Cutting a C₂₃H₁₅ anion with five hexagons into fragments: lower bounds in the Hubbard model

The neutral parent is C₂₃H₁₅, with the SMILES [CH2]c1ccc(-c2ccc3ccc4cccc5ccc2c3c45)cc1. Its 23 carbons, numbered in that order, have one π orbital each, and the 27 bonds are 1–2–…–21, 22–23, 2–23, 5–22, 6–19, 9–20, 12–21 and 16–21. The Hamiltonian is H = −t Σ hᵢⱼ + U Σ nᵢ↑nᵢ↓, where hᵢⱼ = Σσ (c†ᵢσ cⱼσ + h.c.) hops along a bond. Here t = 1 and U = 2, so energies are in units of t.

We bound E₀, the lowest energy of this finite lattice model with 24 π electrons, using interacting pieces of at most six atoms.

Bounds are rounded outwards (lower ones down, upper ones up), unless marked “about”. Gaps and percentages come from the printed numbers.

From above, the best determinant found, which breaks spin symmetry with |n↑ − n↓| up to 0.57, gives −19.137 and a matrix-product state of bond dimension 300 gives E₀ ≤ −20.557, with a hopping energy of −30.2. For a lower bound, put xᵢ = nᵢ − 1 and qᵢ = xᵢ²/2. Since Σxᵢ = 1, the on-site terms equal 2Σqᵢ + 1, and any multiple μ(Σxᵢ − 1) can be subtracted. If H is cut into pieces, E₀ is at least the sum of their lowest eigenvalues, each taken over all electron numbers N and spins S (Anderson's bound).

Start with the bonds. Each term is shared equally among those of the 27 pieces that contain it. Here μ = 1.8, which leaves a constant of 2.8. Like pieces share a row.

piece | how many | N, S | energy ≥
−h₁₂ + 2q₁ + (2/3)q₂ − 1.8x₁ − 0.6x₂ | 1 | 2, 0 | −1.622
−h₂₃ + (2/3)q₂ + q₃ − 0.6x₂ − 0.9x₃ | 12 | 2, 0 | −1.641
−h₃₄ + q₃ + q₄ − 0.9(x₃ + x₄) | 7 | 2, 0 | −1.562
−h₅₆ + (2/3)(q₅ + q₆) − 0.6(x₅ + x₆) | 7 | 2, 0 | −1.695

So E₀ ≥ 2.8 − 1.622 − 12×1.641 − 7×1.562 − 7×1.695 = −41.313. The pieces' ground states disagree: ⟨q₂⟩ is 0.203 in {2, 3} but 0.217 in {1, 2} (the symmetry-averaged trial state has 0.197). Moving a little of a term to the piece where it contributes the higher energy raises the sum.

The next table tunes the shares, then adds a free-electron piece that spans the whole graph (its minimum is −Σ|one-electron levels|), and then lets overlapping pieces trade terms Sᵢ·Sⱼ, xᵢxⱼ and longer hops that cancel in the sum. Each entry has its own tuned μ. A piece that lies inside a larger one is dropped. A linking piece is a bond that those rings miss, with its neighbours if that makes at most six.

pieces | how many | atoms in each | equal | tuned | free piece | trades | gap/hopping energy | seconds
bonds | 27 | 2 | −41.25 | −41.01 | −27.20 | −27.20 | 22% | 2.0
stars (an atom and its neighbours) | 22 | 3–4 | −25.46 | −23.74 | −23.54 | −23.20 | 8.8% | 4.6
connected triples | 40 | 3 | −28.63 | −27.40 | −24.69 | −24.43 | 13% | 7.9
hexagons with linking pieces | 7 | 4–6 | −24.60 | −23.97 | −22.98 | −22.61 | 6.8% | 14
connected sets of four | 68 | 4 | −28.77 | −23.42 | −23.22 | −22.40 | 6.1% | 82
bonds with all their neighbours | 26 | 4–6 | −25.57 | −23.22 | −22.98 | −21.74 | 3.9% | 65

For the bonds with all their neighbours, the three steps remove 47%, 5% and 25% of the equal shares' gap. The connected sets of four end above the hexagons with linking pieces, although the latter have up to six atoms. Without the free piece, the tuned bonds do worse than simply dropping U, which gives about −31.70.

Here is a whole certificate on the hexagons with linking pieces, with the shares from the column “free piece” rounded. Here μ = 0.6, which leaves a constant of 1.6. A piece's slack is its mean in the trial state less its bound.

piece | copies | N, S | energy ≥ | slack
−h₁₂ − 0.6(h₂₃ + h₂,₂₃) + 2q₁ + 1.7q₂ − 0.6x₁ − 0.3x₂ | 1 | tie, 4 to 6 electrons | −1.969 | 0.079
−0.4(h₂₃ + h₂,₂₃) − 0.9(h₃₄ + h₂₂,₂₃) − 0.6(h₄₅ + h₅,₂₂) + 0.3q₂ + 2(q₃ + q₄ + q₂₂ + q₂₃) + 1.1q₅ − 0.3x₂ − 0.6(x₃ + x₄ + x₂₂ + x₂₃) − 0.4x₅ | 1 | 7, 1/2 | −3.245 | 0.243
−0.2(h₄₅ + h₅,₂₂) − 0.5h₅₆ − 0.4(h₆₇ + h₆,₁₉) + 0.9q₅ + 1.7q₆ + 0.2q₇ + 0.3q₁₉ − 0.1(x₅ + x₇) − 0.2x₆ | 1 | tie, 5 to 7 electrons | −1.347 | 0.241
−0.3h₆₇ − 0.1(h₆,₁₉ + h₁₉,₂₀) − 0.8h₇₈ − 0.5h₈₉ − 0.2h₉,₂₀ + 0.3(q₆ + q₁₉) + 1.8q₇ + 2q₈ + q₉ + 0.4q₂₀ − 0.2(x₆ + x₉) − 0.4x₇ − 0.5x₈ − 0.1(x₁₉ + x₂₀) | 1 | 7, 1/2 | −1.575 | 0.269
−0.5(h₉,₁₀ + h₁₁,₁₂) − 0.2(h₉,₂₀ + h₁₂,₂₁) − 0.8h₁₀,₁₁ − 0.1h₂₀,₂₁ + q₉ + q₁₂ + 2(q₁₀ + q₁₁) + 0.6q₂₀ + 0.8q₂₁ − 0.3x₉ − 0.5(x₁₀ + x₁₁) − 0.4x₁₂ − 0.2(x₂₀ + x₂₁) | 1 | 7, 1/2 | −1.699 | 0.415
−0.5(h₁₂,₁₃ + h₁₅,₁₆) − 0.1(h₁₂,₂₁ + h₁₆,₂₁) − 0.9(h₁₃,₁₄ + h₁₄,₁₅) + q₁₂ + q₁₆ + 2(q₁₃ + q₁₄ + q₁₅) + 0.5q₂₁ − 0.2(x₁₂ + x₁₆ + x₂₁) − 0.5(x₁₃ + x₁₄ + x₁₅) | 1 | 7, 1/2 | −2.368 | 0.297
−0.5h₁₆,₁₇ − 0.2(h₁₆,₂₁ + h₂₀,₂₁) − 0.8h₁₇,₁₈ − 0.6h₁₈,₁₉ − 0.3h₁₉,₂₀ + q₁₆ + q₂₀ + 2(q₁₇ + q₁₈) + 1.4q₁₉ + 0.7q₂₁ − 0.4(x₁₆ + x₁₉) − 0.6(x₁₇ + x₁₈) − 0.3x₂₀ − 0.2x₂₁ | 1 | 6, 0 | −1.918 | 0.443
−0.1(h₃₄ + h₁₃,₁₄ + h₁₄,₁₅ + h₂₂,₂₃) − 0.2(h₄₅ + h₅,₂₂ + h₇₈ + h₁₀,₁₁ + h₁₇,₁₈) − 0.5(h₅₆ + h₆,₁₉ + h₈₉ + h₉,₁₀ + h₁₁,₁₂ + h₁₂,₁₃ + h₁₅,₁₆ + h₁₆,₁₇) − 0.3h₆₇ − 0.6(h₉,₂₀ + h₁₉,₂₀) − 0.7(h₁₂,₂₁ + h₁₆,₂₁ + h₂₀,₂₁) − 0.4h₁₈,₁₉ − 0.1(x₅ + x₇ + x₈ + x₉ + x₁₀ + x₁₁ + x₁₃ + x₁₄ + x₁₅ + x₁₉) − 0.2x₆ | 1 | free | −10.624 | 0.600

So E₀ ≥ 1.6 − 1.969 − 3.245 − 1.347 − 1.575 − 1.699 − 2.368 − 1.918 − 10.624 = −23.145. The slacks add up to 2.587, which is this certificate's gap up to rounding, and 23% of that lies in the free piece. The best entry in the table of all the cuts gives −21.74 ≤ E₀ ≤ −20.557.